Choosing among the T1 and T2′ conditions

Example 1: selenium dioxide with its O1–Se and Se–O3 bonds stretched to 4.05 Å, in 6-31G

Selenium dioxide (O₂Se, SMILES O=[Se]=O, with its heavy atoms numbered from the left), with its O1–Se and Se–O3 bonds stretched from 1.57 to 4.05 Å. Its nuclei are fixed at these points, in Å:
O1 0 −3.305 1.592
Se 0 0 −0.749
O3 0 3.305 1.592
We keep 18 electrons in 29 localized RHF/6-31G orbitals, and freeze 32 core electrons. Filled in Hartree–Fock: 1 = s(O1), 2 = px(O1), 3 = p(O1), 4 = s(Se), 5 = py(Se), 6 = pz(Se), 7 = s(O3), 8 = px(O3), 9 = p(O3). Empty: 10 = p′(O1), 11 = px(Se), 12 = p′(O3). Outer (empty, and beyond the valence shells): 13–16 = s, px, py, pz on O1; 17–25 = s, px, py, pz, dxy, dyz, dz², dxz, dx²−y² on Se; 26–29 = s, px, py, pz on O3.

H is the Hamiltonian in these orbitals, defined by its integrals rounded to doubles, and E₀ is its lowest singlet energy, in this finite basis and not the continuum. Energies are in millihartree, measured from the Hartree–Fock energy, rounded to −2548.71563 hartree. Hartree–Fock means the solution that our iterations reach, which need not be the lowest. Bounds are proved, rounding errors included, and other numbers are only computed. The bounds are rounded outwards, and the windows between them come from the printed numbers. A solve can stop short of its optimum, usually by under 0.1 millihartree, so two solves of the same program can differ slightly.

A lower bound L comes from a semidefinite program that writes H − L as a sum of squares, plus terms that vanish at this electron number and spin. The P, Q and G conditions supply the squares O†O in which O is a sum of terms a_p a_q (P), of terms a†_p a†_q (Q), or of terms a†_p a_q and a constant (G). The T2′ condition supplies (C + u)†(C + u) + (C + v)(C + v)†, whose three-body parts cancel. Here C is a sum of cubic terms a†_p a_q a_r, and u and v are sums of single annihilators. The T1 condition supplies C†C + CC† with C a sum of terms a_p a_q a_r. For a singlet, T1 and T2′ each split by the spin of C, into a doublet and a quartet part. The quartet part of T2′ has no u or v, so it is plain T2. The dual program minimizes the energy over one- and two-electron density matrices that give the vanishing terms a zero mean and no allowed square a negative one. No real state need have these relaxed density matrices. A square's mean is a quadratic form in its coefficients, so each condition says that this form's matrix has no negative eigenvalue. To write it, we normal-order the terms with respect to Hartree–Fock, and count distinct products of spin-orbital operators as orthonormal.

An upper bound comes from a trial state, for which we try two or more choices of orbitals and starting point, suggested by a rough solve with the whole T2′ doublet, and keep the most promising. Apart from the bound, we compute the state's second-order perturbation correction, from a random sample of its terms if there are too many to sum.

A selected-CI trial state of about 1 million determinants in localized orbitals gives E₀ ≤ −461.0, and second-order perturbation theory would lower its energy by 0.24. P, Q and G give E₀ ≥ −534.2, so the window between the bounds is 73.2 wide.

P, Q, G and the whole T2′ doublet give E₀ ≥ −474.1, a window of 13.1. With all of T1 and the T2 quartet as well, E₀ ≥ −471.1, a window of 10.1.

In full, the cubic conditions have 8120 rows (T1 doublet), 3654 rows (T1 quartet), 24389 rows (T2′ doublet) and 11774 rows (T2 quartet), one for each independent cubic term. We now start again without them, and add only some at a time, chosen by where their three orbital indices lie. Each round tries several additions, and keeps the one that gains most per new row. We stop after nine rounds, or sooner if we have fewer than four additions to try, or if what is left to gain is under 3% of the rise from our first bound to the whole T2′ doublet's. The sets of orbitals are these.
set | what it holds | orbitals
occupied | the filled orbitals | 1–9
valence | the valence orbitals | 1–12
O3 | the orbitals that involve O3 | 7–9, 12, 26–29
correlated | the orbitals whose occupation changes most in the trial state | 2, 3, 5, 6, 8–12, 14, 27

Before trying a change, we find the lowest and the fifth-lowest eigenvalue of the enlarged matrix at the present relaxed density matrices, in thousandths. A negative eigenvalue is a violation, and any above −0.05 is shown as 0.

For each cubic condition we consider all its rows, those with a repeated index, and those with at least one, two or three indices in each set. A round's candidates are the ones that would add at least 20 rows and at least 25% to our cubic rows, with only one of each size for each condition. If there are more than nine, we make a quick estimate of the lowest eigenvalue with each, and try the six with the lowest ratio of that to √(new rows), and three others at random.

Round 1. We try 9 of the 55 candidates.
addition | new rows | lowest eigenvalue | fifth
(a) T1 doublet, at least one index in the valence set | 6488 | −15.5 | −6.6
(b) T2′ doublet, all three indices in the valence set | 1728 | −199.1 | −172.0
(c) T2′ doublet, at least two indices in the valence set | 9072 | −205.6 | −178.3
(d) T2′ doublet, at least one index in the O3 set | 15128 | −166.9 | −91.1
(e) T2′ doublet, all three indices in the correlated set | 1331 | −198.9 | −172.3
(f) T2′ doublet, at least two indices in the correlated set | 7865 | −204.6 | −178.2
(g) T2 quartet, at least one index in the occupied set | 7974 | −86.0 | −74.2
(h) T2 quartet, all three indices in the valence set | 792 | −84.2 | −72.7
(i) T2 quartet, all three indices in the correlated set | 605 | −84.2 | −72.6
Gains (here and below, from the unrounded bounds), largest first: (c) 44.6, (d) 24.5, (f) 8.4, (g) 7.5, (a) 7.2, (b) 0.62, (e) 0.49, (h) 0.16, (i) 0.01.
We add (c), which gives E₀ ≥ −489.6, a window of 28.6.

Round 2, with 9072 rows of T2′ doublet. We try 9 of the 26 candidates.
addition | new rows | lowest eigenvalue | fifth
(a) T2′ doublet, at least one index in the occupied set | 7803 | −4.2 | −3.1
(b) T2′ doublet, at least two indices in the O3 set | 2512 | −4.7 | −2.9
(c) T2 quartet, at least one index in the occupied set | 7974 | −14.0 | −1.6
(d) T2 quartet, at least two indices in the valence set | 4362 | −14.1 | −1.7
(e) T2 quartet, at least one index in the valence set | 9462 | −14.1 | −1.7
(f) T2 quartet, at least one index in the O3 set | 7364 | −13.5 | −0.9
(g) T2 quartet, at least two indices in the correlated set | 3773 | −14.1 | 0
(h) T2 quartet, at least one index in the correlated set | 9020 | −14.1 | −0.8
(i) T2 quartet, in full | 11774 | −14.1 | −1.7
Gains, largest first: (a) 10.2, (b) 6.2, (i) 2.9, (c) 2.8, (d) 2.8, (e) 2.8, (f) 1.2, (h) 0.37, (g) 0.01.
We add (b), which gives E₀ ≥ −483.4, a window of 22.4.

Round 3, with 11584 rows of T2′ doublet. We try 9 of the 20 candidates.
addition | new rows | lowest eigenvalue | fifth
(a) T1 doublet, at least one index in the occupied set | 5460 | −5.4 | −4.6
(b) T1 doublet, at least two indices in the valence set | 3020 | −5.4 | −5.3
(c) T1 doublet, at least one index in the valence set | 6488 | −5.6 | −5.5
(d) T1 doublet, at least one index in the correlated set | 6182 | −5.6 | −5.5
(e) T2′ doublet, at least one index in the O3 set | 6552 | −2.2 | −0.6
(f) T2′ doublet, at least one index in the correlated set | 8053 | −4.4 | −3.0
(g) T2 quartet, at least two indices in the valence set | 4362 | −5.4 | 0
(h) T2 quartet, at least one index in the O3 set | 7364 | −4.7 | −0.2
(i) T2 quartet, at least two indices in the correlated set | 3773 | −5.4 | 0
Gains, largest first: (f) 7.0, (c) 5.5, (d) 4.7, (a) 4.2, (b) 3.8, (g) 1.6, (e) 0.06, (h) 0.00, (i) 0.00.
We add (b), which gives E₀ ≥ −479.6, a window of 18.6.

Round 4, with 11584 rows of T2′ doublet and 3020 rows of T1 doublet. We try 9 of the 14 candidates.
addition | new rows | lowest eigenvalue | fifth
(a) T1 quartet, in full | 3654 | −2.7 | −0.9
(b) T2′ doublet, at least one index in the O3 set | 6552 | −2.3 | −0.8
(c) T2′ doublet, at least one index in the correlated set | 8053 | −4.2 | −2.6
(d) T2 quartet, at least one index in the occupied set | 7974 | −7.8 | −0.9
(e) T2 quartet, at least two indices in the valence set | 4362 | −7.9 | −0.1
(f) T2 quartet, at least one index in the valence set | 9462 | −7.9 | −0.9
(g) T2 quartet, at least one index in the O3 set | 7364 | −7.2 | 0
(h) T2 quartet, at least two indices in the correlated set | 3773 | −7.9 | 0
(i) T2 quartet, at least one index in the correlated set | 9020 | −7.9 | −0.7
Gains, largest first: (c) 5.3, (d) 1.9, (f) 1.9, (e) 1.8, (i) 0.29, (b) 0.09, (a) 0.04, (h) 0.01, (g) 0.00.
We add (c), which gives E₀ ≥ −474.3, a window of 13.3.

In round 5 we try all 5 candidates, but none gains as much as 0.03, so we stop.

Example 2: ScF at 2.10 Å (singlet), in 6-31G

The definitions and methods carry over from above, with every symbol now referring to this example.

ScF, with its nuclei 2.10 Å apart along z. We keep 10 electrons in 26 localized RHF/6-31G orbitals, and freeze 20 core electrons. Filled in Hartree–Fock: 1 = s(Sc), 2 = s(F), 3 = pz(F), 4 = px(F), 5 = py(F). Empty: 6 = dxy(Sc), 7 = dx²−y²(Sc), 8 = dyz(Sc), 9 = dxz(Sc), 10 = dz²(Sc). Outer (empty, and beyond the valence shells): 11–22 = s, px, py, pz, px′, py′, pz′, dxy, dyz, dz², dxz, dx²−y² on Sc; 23–26 = s, px, py, pz on F.

Energies are in millihartree, measured from the Hartree–Fock energy, rounded to −859.13977 hartree.

A selected-CI trial state of about 2 million determinants in natural orbitals gives E₀ ≤ −183.6, and second-order perturbation theory would lower its energy by 0.03. P, Q and G give E₀ ≥ −209.8, so the window between the bounds is 26.2 wide.

P, Q, G and the whole T2′ doublet give E₀ ≥ −185.4, a window of 1.8. With all of T1 and the T2 quartet as well, E₀ ≥ −185.2, a window of 1.6.

In full, the cubic conditions have 5850 rows (T1 doublet), 2600 rows (T1 quartet), 17576 rows (T2′ doublet) and 8450 rows (T2 quartet), one for each independent cubic term. The sets of orbitals are these.
set | what it holds | orbitals
occupied | the filled orbitals | 1–5
F | the orbitals that involve F | 2–5, 23–26
valence | the valence orbitals | 1–10
correlated | the orbitals whose occupation changes most in the trial state | 1, 3–5, 8–10, 12–14

Round 1. We try 9 of the 42 candidates.
addition | new rows | lowest eigenvalue | fifth
(a) T1 doublet, a repeated index | 650 | −0.9 | 0
(b) T2′ doublet, all three indices in the occupied set | 125 | 0 | 0
(c) T2′ doublet, at least two indices in the occupied set | 1700 | −8.1 | −3.6
(d) T2′ doublet, at least one index in the occupied set | 8315 | −23.5 | −10.1
(e) T2′ doublet, all three indices in the correlated set | 1000 | −11.7 | −5.9
(f) T2′ doublet, at least two indices in the correlated set | 5800 | −18.5 | −8.4
(g) T2′ doublet, at least one index in the correlated set | 13480 | −24.2 | −12.8
(h) T2′ doublet, a repeated index | 1976 | −9.2 | −3.2
(i) T2 quartet, all three indices in the correlated set | 450 | −4.7 | −2.2
Gains (here and below, from the unrounded bounds), largest first: (d) 22.4, (g) 20.7, (c) 11.2, (f) 6.0, (h) 1.3, (e) 0.85, (i) 0.24, (a) 0.04, (b) 0.00.
We add (c), which gives E₀ ≥ −198.6, a window of 15.0.

Round 2, with 1700 rows of T2′ doublet. We try 9 of the 34 candidates.
addition | new rows | lowest eigenvalue | fifth
(a) T1 doublet, in full | 5850 | −2.2 | −1.6
(b) T2′ doublet, at least one index in the occupied set | 6615 | −8.4 | −4.4
(c) T2′ doublet, at least one index in the valence set | 11780 | −10.1 | −6.3
(d) T2′ doublet, all three indices in the correlated set | 648 | −3.2 | −1.6
(e) T2′ doublet, at least two indices in the correlated set | 4536 | −6.2 | −4.2
(f) T2′ doublet, at least one index in the correlated set | 11826 | −9.8 | −6.8
(g) T2′ doublet, a repeated index | 1596 | −5.8 | −2.0
(h) T2′ doublet, in full | 15876 | −10.3 | −7.0
(i) T2 quartet, at least one index in the occupied set | 4040 | −3.6 | −1.6
Gains, largest first: (h) 13.3, (c) 12.7, (f) 12.4, (b) 11.2, (e) 6.2, (g) 3.7, (a) 2.6, (i) 1.9, (d) 1.7.
We add (d), which gives E₀ ≥ −196.9, a window of 13.3.

Round 3, with 2348 rows of T2′ doublet. We try 9 of the 29 candidates.
addition | new rows | lowest eigenvalue | fifth
(a) T1 doublet, at least one index in the occupied set | 2770 | −1.1 | −0.6
(b) T1 doublet, at least one index in the F set | 3912 | −1.6 | −1.4
(c) T2′ doublet, at least one index in the occupied set | 6183 | −6.6 | −3.4
(d) T2′ doublet, at least two indices in the F set | 2752 | −4.6 | −3.0
(e) T2′ doublet, at least one index in the F set | 9772 | −7.3 | −4.7
(f) T2′ doublet, at least one index in the valence set | 11159 | −7.7 | −5.1
(g) T2′ doublet, at least two indices in the correlated set | 3888 | −3.3 | −2.0
(h) T2′ doublet, at least one index in the correlated set | 11178 | −7.4 | −5.3
(i) T2′ doublet, a repeated index | 1428 | −4.8 | −1.7
Gains, largest first: (f) 11.1, (h) 10.7, (e) 10.4, (c) 9.9, (d) 7.3, (g) 4.5, (i) 3.6, (b) 2.2, (a) 0.40.
We add (d), which gives E₀ ≥ −189.6, a window of 6.0.

Round 4, with 5100 rows of T2′ doublet. We try 9 of the 22 candidates.
addition | new rows | lowest eigenvalue | fifth
(a) T1 doublet, at least one index in the occupied set | 2770 | −0.1 | −0.1
(b) T1 quartet, at least one index in the correlated set | 2040 | −0.2 | 0
(c) T2′ doublet, at least one index in the occupied set | 4311 | −2.0 | −1.1
(d) T2′ doublet, at least two indices in the valence set | 3188 | −1.9 | −1.2
(e) T2′ doublet, at least one index in the valence set | 9047 | −2.6 | −1.8
(f) T2′ doublet, at least two indices in the correlated set | 3456 | −1.4 | −1.0
(g) T2′ doublet, at least one index in the correlated set | 9330 | −2.6 | −1.7
(h) T2′ doublet, in full | 12476 | −2.7 | −1.8
(i) T2 quartet, at least two indices in the correlated set | 2770 | −0.6 | −0.1
Gains, largest first: (h) 4.3, (g) 4.2, (e) 4.1, (c) 3.3, (f) 2.9, (d) 2.7, (b) 0.01, (a) 0.00, (i) 0.00.
We add (d), which gives E₀ ≥ −186.9, a window of 3.3.

Round 5, with 8288 rows of T2′ doublet. We try 9 of the 15 candidates.
addition | new rows | lowest eigenvalue | fifth
(a) T1 doublet, at least one index in the occupied set | 2770 | −0.1 | 0
(b) T1 doublet, at least one index in the F set | 3912 | −0.5 | −0.4
(c) T1 doublet, at least one index in the correlated set | 4490 | −0.5 | −0.4
(d) T1 doublet, in full | 5850 | −0.5 | −0.4
(e) T1 quartet, in full | 2600 | 0 | 0
(f) T2′ doublet, at least one index in the valence set | 5859 | −0.6 | −0.5
(g) T2 quartet, at least one index in the occupied set | 4040 | −0.2 | 0
(h) T2 quartet, at least one index in the F set | 5696 | −0.2 | 0
(i) T2 quartet, at least one index in the correlated set | 6530 | −0.2 | 0
Gains, largest first: (f) 1.4, (d) 0.29, (b) 0.28, (c) 0.22, (a) 0.00, (e) 0.00, (g) 0.00, (h) 0.00, (i) 0.00.
We add (f), which gives E₀ ≥ −185.5, a window of 1.9.

Example 3: MgSi at 3.30 Å (singlet), in cc-pVDZ

The definitions and methods carry over from above, with every symbol now referring to this example.

MgSi, with its nuclei 3.30 Å apart along z. We keep 6 electrons in 26 localized RHF/cc-pVDZ orbitals, and freeze 20 core electrons. Filled in Hartree–Fock: 1 = s(Mg), 2 = s(Si), 3 = px(Si). Empty: 4 = py(Mg), 5 = px(Mg), 6 = pz(Mg), 7 = py(Si), 8 = pz(Si). Outer (empty, and beyond the valence shells): 9–17 = s, px, py, pz, dxy, dyz, dz², dxz, dx²−y² on Mg; 18–26 = s, px, py, pz, dxy, dyz, dz², dxz, dx²−y² on Si.

Energies are in millihartree, measured from the Hartree–Fock energy, rounded to −488.40283 hartree.

A selected-CI trial state of about 1 million determinants in localized orbitals gives E₀ ≤ −133.3, and second-order perturbation theory would lower its energy by less than 0.01. P and G alone give E₀ ≥ −177.4, so the window between the bounds is 44.1 wide.

P, Q, G and the whole T2′ doublet give E₀ ≥ −140.1, a window of 6.8. All of T1 and the T2 quartet add less than 0.1 to that.

In full, the cubic conditions have 5850 rows (T1 doublet), 2600 rows (T1 quartet), 17576 rows (T2′ doublet) and 8450 rows (T2 quartet), one for each independent cubic term. The sets of orbitals are these.
set | what it holds | orbitals
occupied | the filled orbitals | 1–3
valence | the valence orbitals | 1–8
empty | the empty orbitals | 4–26
correlated | the orbitals whose occupation changes most in the trial state | 1–8, 20, 22, 23, 25

We also try Q in every round until we add it.

Round 1. We try Q and 9 of the 52 candidates.
addition | new rows | lowest eigenvalue | fifth
(a) Q, in full | 676 | −45.3 | 0
(b) T1 doublet, all three indices in the valence set | 168 | −45.9 | −6.6
(c) T1 doublet, at least one index in the empty set | 5842 | −51.5 | −47.1
(d) T1 doublet, all three indices in the correlated set | 572 | −47.3 | −42.8
(e) T1 quartet, at least two indices in the occupied set | 70 | −3.6 | 0
(f) T2′ doublet, all three indices in the occupied set | 27 | −11.8 | 0
(g) T2′ doublet, all three indices in the valence set | 512 | −100.2 | −24.5
(h) T2′ doublet, at least two indices in the valence set | 3968 | −108.5 | −33.7
(i) T2′ doublet, all three indices in the correlated set | 1728 | −103.8 | −30.7
(j) T2 quartet, a repeated index | 650 | −4.6 | −0.9
Gains (here and below, from the unrounded bounds), largest first: (h) 31.0, (i) 14.4, (g) 6.0, (c) 2.0, (d) 1.3, (a) 1.2, (b) 1.0, (j) 0.25, (f) 0.06, (e) 0.02.
We add (g), which gives E₀ ≥ −171.4, a window of 38.1.

Round 2, with 512 rows of T2′ doublet. We try Q and 9 of the 47 candidates.
addition | new rows | lowest eigenvalue | fifth
(a) Q, in full | 676 | 0 | 0
(b) T1 doublet, at least two indices in the empty set | 5635 | 0 | 0
(c) T1 quartet, at least one index in the empty set | 2599 | 0 | 0
(d) T2′ doublet, at least one index in the occupied set | 5022 | −32.3 | −8.1
(e) T2′ doublet, at least two indices in the valence set | 3456 | −36.1 | −9.5
(f) T2′ doublet, at least one index in the valence set | 11232 | −45.6 | −10.5
(g) T2′ doublet, all three indices in the correlated set | 1216 | −19.4 | −5.8
(h) T2′ doublet, at least two indices in the correlated set | 7264 | −40.4 | −10.1
(i) T2′ doublet, a repeated index | 1800 | −16.5 | −4.9
(j) T2 quartet, at least one index in the valence set | 5696 | −6.2 | −3.8
Gains, largest first: (f) 30.8, (h) 27.7, (e) 25.1, (d) 19.1, (i) 10.1, (g) 8.5, (j) 7.3, (a) 0.00, (b) 0.00, (c) 0.00.
We add (e), which gives E₀ ≥ −146.3, a window of 13.0.

Round 3, with 3968 rows of T2′ doublet. We try Q and 9 of the 32 candidates.
addition | new rows | lowest eigenvalue | fifth
(a) Q, in full | 676 | −0.1 | 0
(b) T1 doublet, at least two indices in the valence set | 1320 | 0 | 0
(c) T1 quartet, at least two indices in the correlated set | 1144 | 0 | 0
(d) T2′ doublet, at least one index in the occupied set | 2916 | −6.7 | −0.7
(e) T2′ doublet, at least one index in the valence set | 7776 | −8.0 | −1.0
(f) T2′ doublet, in full | 13608 | −8.5 | −1.2
(g) T2′ doublet, at least two indices in the correlated set | 3808 | −3.9 | −0.6
(h) T2′ doublet, at least one index in the correlated set | 10864 | −8.3 | −1.1
(i) T2′ doublet, a repeated index | 1368 | −5.7 | −0.7
(j) T2 quartet, all three indices in the empty set | 5819 | 0 | 0
Gains, largest first: (f) 6.2, (h) 6.0, (e) 5.7, (d) 4.0, (i) 3.5, (g) 2.6, (a) 0.00, (b) 0.00, (c) 0.00, (j) 0.00.
We add (i), which gives E₀ ≥ −142.8, a window of 9.5.

Round 4, with 5336 rows of T2′ doublet. We try Q and 9 of the 29 candidates.
addition | new rows | lowest eigenvalue | fifth
(a) Q, in full | 676 | 0 | 0
(b) T1 doublet, at least one index in the empty set | 5842 | 0 | 0
(c) T1 quartet, all three indices in the empty set | 1771 | 0 | 0
(d) T2′ doublet, at least one index in the occupied set | 2754 | −1.4 | −0.5
(e) T2′ doublet, at least one index in the valence set | 7344 | −2.6 | −0.6
(f) T2′ doublet, all three indices in the empty set | 9486 | −1.7 | −0.2
(g) T2′ doublet, in full | 12240 | −2.9 | −0.6
(h) T2′ doublet, at least two indices in the correlated set | 3504 | −1.5 | −0.4
(i) T2′ doublet, at least one index in the correlated set | 10056 | −2.9 | −0.6
(j) T2 quartet, at least two indices in the empty set | 8165 | −0.1 | 0
Gains, largest first: (g) 2.7, (i) 2.6, (e) 2.5, (f) 1.4, (h) 1.3, (d) 1.2, (a) 0.00, (b) 0.00, (c) 0.00, (j) 0.00.
We add (d), which gives E₀ ≥ −141.6, a window of 8.3.

Round 5, with 8090 rows of T2′ doublet. We try Q and 9 of the 23 candidates.
addition | new rows | lowest eigenvalue | fifth
(a) Q, in full | 676 | 0 | 0
(b) T1 doublet, at least one index in the valence set | 3912 | 0 | 0
(c) T1 doublet, all three indices in the empty set | 4048 | 0 | 0
(d) T2′ doublet, at least one index in the valence set | 4590 | −1.5 | −0.3
(e) T2′ doublet, at least one index in the correlated set | 7302 | −1.6 | −0.3
(f) T2 quartet, all three indices in the empty set | 5819 | 0 | 0
(g) T2 quartet, at least two indices in the empty set | 8165 | −0.1 | 0
(h) T2 quartet, at least one index in the empty set | 8441 | −0.1 | 0
(i) T2 quartet, at least one index in the correlated set | 7176 | −0.1 | 0
(j) T2 quartet, in full | 8450 | −0.1 | 0
Gains, largest first: (e) 1.4, (d) 1.3, (a) 0.00, (b) 0.00, (c) 0.00, (f) 0.00, (g) 0.00, (h) 0.00, (i) 0.00, (j) 0.00.
We add (d), which gives E₀ ≥ −140.3, a window of 7.0.

Example 4: NSe⁻ at 1.69 Å (singlet), in cc-pVDZ

The definitions and methods carry over from above, with every symbol now referring to this example.

NSe⁻, with its nuclei 1.69 Å apart along z. We keep 12 electrons in 26 localized RHF/cc-pVDZ orbitals, and freeze 30 core electrons. Filled in Hartree–Fock: 1 = s(N), 2 = px(N), 3 = σ(N–Se), 4 = πy(N–Se), 5 = s(Se), 6 = px(Se). Empty: 7 = σ*(N–Se), 8 = πy*(N–Se). Outer (empty, and beyond the valence shells): 9–17 = s, px, py, pz, dxy, dyz, dz², dxz, dx²−y² on N; 18–26 = s, px, py, pz, dxy, dyz, dz², dxz, dx²−y² on Se.

Energies are in millihartree, measured from the Hartree–Fock energy, rounded to −2454.14309 hartree.

A selected-CI trial state of about 1 million determinants in natural orbitals gives E₀ ≤ −299.5, and second-order perturbation theory would lower its energy by 3.9. P and G alone give E₀ ≥ −451.7, so the window between the bounds is 152.2 wide.

P, Q, G and the whole T2′ doublet give E₀ ≥ −311.1, a window of 11.6. With all of T1 and the T2 quartet as well, E₀ ≥ −310.9, a window of 11.4.

In full, the cubic conditions have 5850 rows (T1 doublet), 2600 rows (T1 quartet), 17576 rows (T2′ doublet) and 8450 rows (T2 quartet), one for each independent cubic term. The sets of orbitals are these.
set | what it holds | orbitals
occupied | the filled orbitals | 1–6
Se | the orbitals that involve Se | 3–8, 18–26
π | the π bonds and antibonds | 4, 8
correlated | the orbitals whose occupation changes most in the trial state | 1–8, 11

We also try Q in every round until we add it.

Round 1. We try Q and 9 of the 51 candidates.
addition | new rows | lowest eigenvalue | fifth
(a) Q, in full | 676 | −242.1 | −38.1
(b) T1 doublet, all three indices in the correlated set | 240 | −235.9 | −51.8
(c) T1 doublet, a repeated index | 650 | −226.9 | −222.2
(d) T1 quartet, at least one index in the Se set | 2435 | −55.9 | −54.0
(e) T1 quartet, at least two indices in the π set | 24 | −44.4 | −38.8
(f) T1 quartet, at least one index in the π set | 576 | −45.3 | −41.3
(g) T2′ doublet, all three indices in the occupied set | 216 | −128.4 | −98.0
(h) T2′ doublet, all three indices in the correlated set | 729 | −294.1 | −237.2
(i) T2′ doublet, a repeated index | 1976 | −281.5 | −229.7
(j) T2 quartet, at least two indices in the π set | 122 | −91.3 | −37.1
Gains (here and below, from the unrounded bounds), largest first: (i) 30.8, (a) 26.6, (h) 26.6, (b) 19.5, (c) 14.6, (d) 14.5, (f) 9.5, (g) 6.2, (j) 5.4, (e) 3.7.
We add (e), which gives E₀ ≥ −447.9, a window of 148.4.

Round 2, with 24 rows of T1 quartet. We try Q and 9 of the 50 candidates.
addition | new rows | lowest eigenvalue | fifth
(a) Q, in full | 676 | −235.2 | −40.1
(b) T1 doublet, all three indices in the correlated set | 240 | −229.0 | −46.6
(c) T1 doublet, a repeated index | 650 | −219.3 | −215.0
(d) T1 quartet, at least two indices in the occupied set | 315 | −43.2 | −39.5
(e) T2′ doublet, all three indices in the occupied set | 216 | −121.9 | −88.2
(f) T2′ doublet, at least two indices in the Se set | 10800 | −173.1 | −133.9
(g) T2′ doublet, at least two indices in the π set | 296 | −103.0 | −45.1
(h) T2′ doublet, all three indices in the correlated set | 729 | −284.7 | −230.0
(i) T2 quartet, at least two indices in the π set | 122 | −81.1 | −2.8
(j) T2 quartet, all three indices in the correlated set | 324 | −117.8 | −63.7
Gains, largest first: (f) 76.1, (a) 23.3, (h) 23.0, (b) 16.4, (c) 13.2, (j) 12.6, (g) 5.6, (e) 5.2, (d) 4.4, (i) 2.3.
We add (b), which gives E₀ ≥ −431.5, a window of 132.0.

Round 3, with 24 rows of T1 quartet and 240 rows of T1 doublet. We try Q and 9 of the 47 candidates.
addition | new rows | lowest eigenvalue | fifth
(a) Q, in full | 676 | −30.7 | −10.4
(b) T1 doublet, at least one index in the occupied set | 2958 | −15.7 | −13.3
(c) T1 doublet, all three indices in the Se set | 1050 | −24.6 | −23.2
(d) T1 doublet, a repeated index | 578 | −20.5 | −18.7
(e) T2′ doublet, all three indices in the occupied set | 216 | −12.2 | −6.1
(f) T2′ doublet, at least one index in the occupied set | 9576 | −71.0 | −44.3
(g) T2′ doublet, all three indices in the Se set | 3375 | −45.7 | −19.3
(h) T2′ doublet, at least one index in the π set | 3752 | −58.8 | −19.3
(i) T2′ doublet, all three indices in the correlated set | 729 | −39.1 | −14.9
(j) T2 quartet, all three indices in the occupied set | 90 | −8.1 | −0.1
Gains, largest first: (f) 102, (g) 30.0, (h) 20.6, (a) 7.2, (b) 7.1, (i) 6.7, (c) 6.2, (d) 3.0, (e) 0.53, (j) 0.32.
We add (f), which gives E₀ ≥ −329.1, a window of 29.6.

Round 4, with 24 rows of T1 quartet, 240 rows of T1 doublet and 9576 rows of T2′ doublet. We try Q and 9 of the 15 candidates.
addition | new rows | lowest eigenvalue | fifth
(a) Q, in full | 676 | −3.3 | −0.5
(b) T1 doublet, at least one index in the occupied set | 2958 | −2.2 | −1.4
(c) T1 doublet, at least two indices in the Se set | 3417 | −4.7 | −3.6
(d) T1 doublet, at least one index in the Se set | 5178 | −4.9 | −3.8
(e) T2′ doublet, at least two indices in the Se set | 4598 | −5.8 | −2.3
(f) T2′ doublet, at least one index in the Se set | 7271 | −6.5 | −2.6
(g) T2′ doublet, at least one index in the correlated set | 3087 | −6.3 | −2.5
(h) T2′ doublet, in full | 8000 | −6.5 | −2.6
(i) T2 quartet, at least one index in the Se set | 7845 | −1.2 | −0.7
(j) T2 quartet, in full | 8450 | −1.5 | −0.9
Gains, largest first: (h) 17.6, (f) 17.4, (g) 16.3, (e) 16.0, (j) 0.93, (d) 0.73, (c) 0.54, (i) 0.51, (a) 0.48, (b) 0.04.
We add (g), which gives E₀ ≥ −312.8, a window of 13.3.